An acceptor in a cubic valence band under uniaxial strain

The Luttinger parameters are γ₁ = 1, γ₂ = 0.1 and γ₃ = 0.35. With spin-3/2 matrices J, in effective atomic units, H = 0.625p² − 0.1Σ_a p_a²J_a² − 0.35Σ_(a<b) p_ap_b(J_aJ_b + J_bJ_a) + 0.25J_z² − 1/r. Enclose E, the lowest level with F_z = L_z + J_z ≡ 1/2 mod 4 and even parity, in the 3D continuum.

Bounds, including intermediate ones, are rounded outwards (lower ones down, upper ones up). Gaps and percentages come from the printed numbers.

The bands' inverse masses are 0.8 and 1.2 along [001], and 0.3 and 1.7 along [111]. At p = 0 the states J_z = 3/2, 1/2, −1/2, −3/2 have energies 0.5625, 0.0625, 0.0625 and 0.5625, so the lowest edge is E₀ = 0.0625. The kinetic energy is ½p·Gp for a 12×12 matrix G, whose symmetric choice has eigenvalues −0.08681 (×4), 1.037 (×4), 1.85 (×2) and 2.25 (×2). The momenta commute, so −0.38iε_abc J_c + 0.33iε_abc J_c³ can be added to G_ab for free, which makes them 0.2957 (×4), 0.3080 (×4), 1.80125 (×2) and 2.99125 (×2).

The kinetic energy is at least 0.1475p², and the sector's lowest Coulomb level has n = 1, so E ≥ −1/(2·0.295·1²) + 0.0625 ≥ −1.6325. From above, the trial function e^(−λr) with nℓ, m, spin = 1s, 0, 1/2 has ⟨H⟩ = 0.5λ² − λ + 0.0625, and λ = 1 gives E ≤ −0.4375.

To prove E ≥ ε, show that H − ε has no negative eigenvalue. For a share t of the kinetic energy, write H − ε = [t(p² + λ²)/2 − 1/r] + W. The bracket is diagonal in the Sturmians, which are Coulomb functions with the common exponent λ and ⟨1/r⟩ = 1. Its entries are tλn − 1, with n = radial nodes + ℓ + 1, so only the first few are negative. W is a sum of squares ‖Xψ‖². Projecting each Xψ on a few Sturmians can only lower it, and leaves a finite matrix (Bazley–Fox).

Take t = 0.29, λ = 2.5 and ε = −0.8438, so that W = ½p·(G − 0.29)p + diag(0.50005, 0.00005, 0.00005, 0.50005). Drop the last term, which is positive. Let c₁ to c₈ be ψ's coefficients on (nℓ, m, spin) = (1s, 0, 1/2), (2s, 0, 1/2), (3s, 0, 1/2), (3d, 2, −3/2), (3d, 1, −1/2), (3d, 0, 1/2), (3d, −1, 3/2), (3d, −2, −3/2). The bracket is nonnegative on all others, and on these it gives
  −0.275c₁² + 0.45c₂² + 1.175c₃² + 1.175c₄² + 1.175c₅² + 1.175c₆² + 1.175c₇² + 1.175c₈².
Projected on n ≤ 2, the term in p·(G − t)p adds
  0.6656(c₁ − (√3/3)c₃ + (30√3/71)c₄ − (20√6/213)c₆ + 1.138c₇ − (50√3/213)c₈)²
  + 1.336(c₄ − 0.7274c₅ + 0.3817c₆ − 0.4152c₇ + 0.1483c₈)²
  + 0.1503(c₅ − 2.065c₆ + 0.5571c₇ + 0.9585c₈)²
  + 0.1415(c₆ − 0.08694c₇ − 0.4327c₈)²
  + 0.02418(c₇ − 0.1914c₈)²
  + 0.02792(c₈)².
The sum has the diagonal 0.391, 0.450, 1.40, 2.87, 2.03, 2.19, 2.34, 1.51. Eliminating c₈ down to c₁ gives the pivots 1.51, 2.28, 1.99, 1.78, 2.37, 1.28, 0.450, 0.014. With no negative pivots, E ≥ −0.8438.

Now every square is projected on n ≤ N + 1 and ℓ ≤ max ℓ + 1. The upper bound is Rayleigh–Ritz's on n ≤ N, with its own λ, and both are checked in interval arithmetic.
N | max ℓ | functions | λ | t | lower | upper | gap/binding | seconds, given λ
1 | 0 | 1 | 2.5 | 0.28 | −0.85 | −0.43 | 0.64 | 0.06
2 | 1 | 2 | 2.3 | 0.29 | −0.74 | −0.43 | 0.47 | 0.04
3 | 2 | 8 | 2.3 | 0.26 | −0.646 | −0.574 | 0.11 | 0.05
5 | 4 | 29 | 3 | 0.15 | −0.614 | −0.5935 | 0.031 | 0.06
7 | 5 | 59 | 3 | 0.14 | −0.6053 | −0.5961 | 0.014 | 0.06
10 | 6 | 156 | 4 | 0.082 | −0.6009 | −0.59817 | 0.0041 | 0.1
14 | 7 | 268 | 4 | 0.082 | −0.59933 | −0.59842 | 0.0014 | 0.3
20 | 8 | 640 | 6 | 0.036 | −0.59878 | −0.59854 | 3.6e-4 | 1
The binding energy obeys 0.66104 ≤ E₀ − E ≤ 0.66128, and relative gaps use its lower end. The earlier lower bounds fall short of the best upper one by 156% (G's least eigenvalue) and 37% (the worked projection).

Keeping only the lowest angular momenta, at N = 14 and the same λ, with t searched afresh:
max ℓ | its weight in ψ at N = 20 (uncertified) | lower | upper
0 | 0.9093 | −0.90 | −0.43
2 | 0.0866 | −0.612 | −0.587
4 | 0.0037 | −0.6007 | −0.5970

The best Ritz function's moments (uncertified), with the first trial's in brackets, are ⟨1/r⟩ ≈ 1.41 (1.00), ⟨r⟩ ≈ 1.12 (1.50), ⟨p²⟩ ≈ 2.47 (1.00), ⟨J_z⟩ ≈ 0.494 (0.500) and ⟨J_z²⟩ ≈ 0.417 (0.250).

Other levels, bounded the same way:
sector | level | lower | upper | level − E ≥ | ≤
F_z ≡ 3/2 mod 4, even | 1 | −0.2587 | −0.2569 | 0.3398 | 0.3419
F_z ≡ 3/2 mod 4, odd | 1 | −0.09857 | −0.09854 | 0.49997 | 0.50024
F_z ≡ 1/2 mod 4, odd | 1 | −0.09725 | −0.09723 | 0.50129 | 0.50155

Varying the coefficient of J_z²:
coefficient of J_z² | E₀ | binding at least | at most
0 | 0 | 0.71626 | 0.71697
0.125 | 0.03125 | 0.68478 | 0.68545
0.25 | 0.0625 | 0.66104 | 0.66128
0.5 | 0.125 | 0.62769 | 0.62826
1 | 0.25 | 0.59060 | 0.59110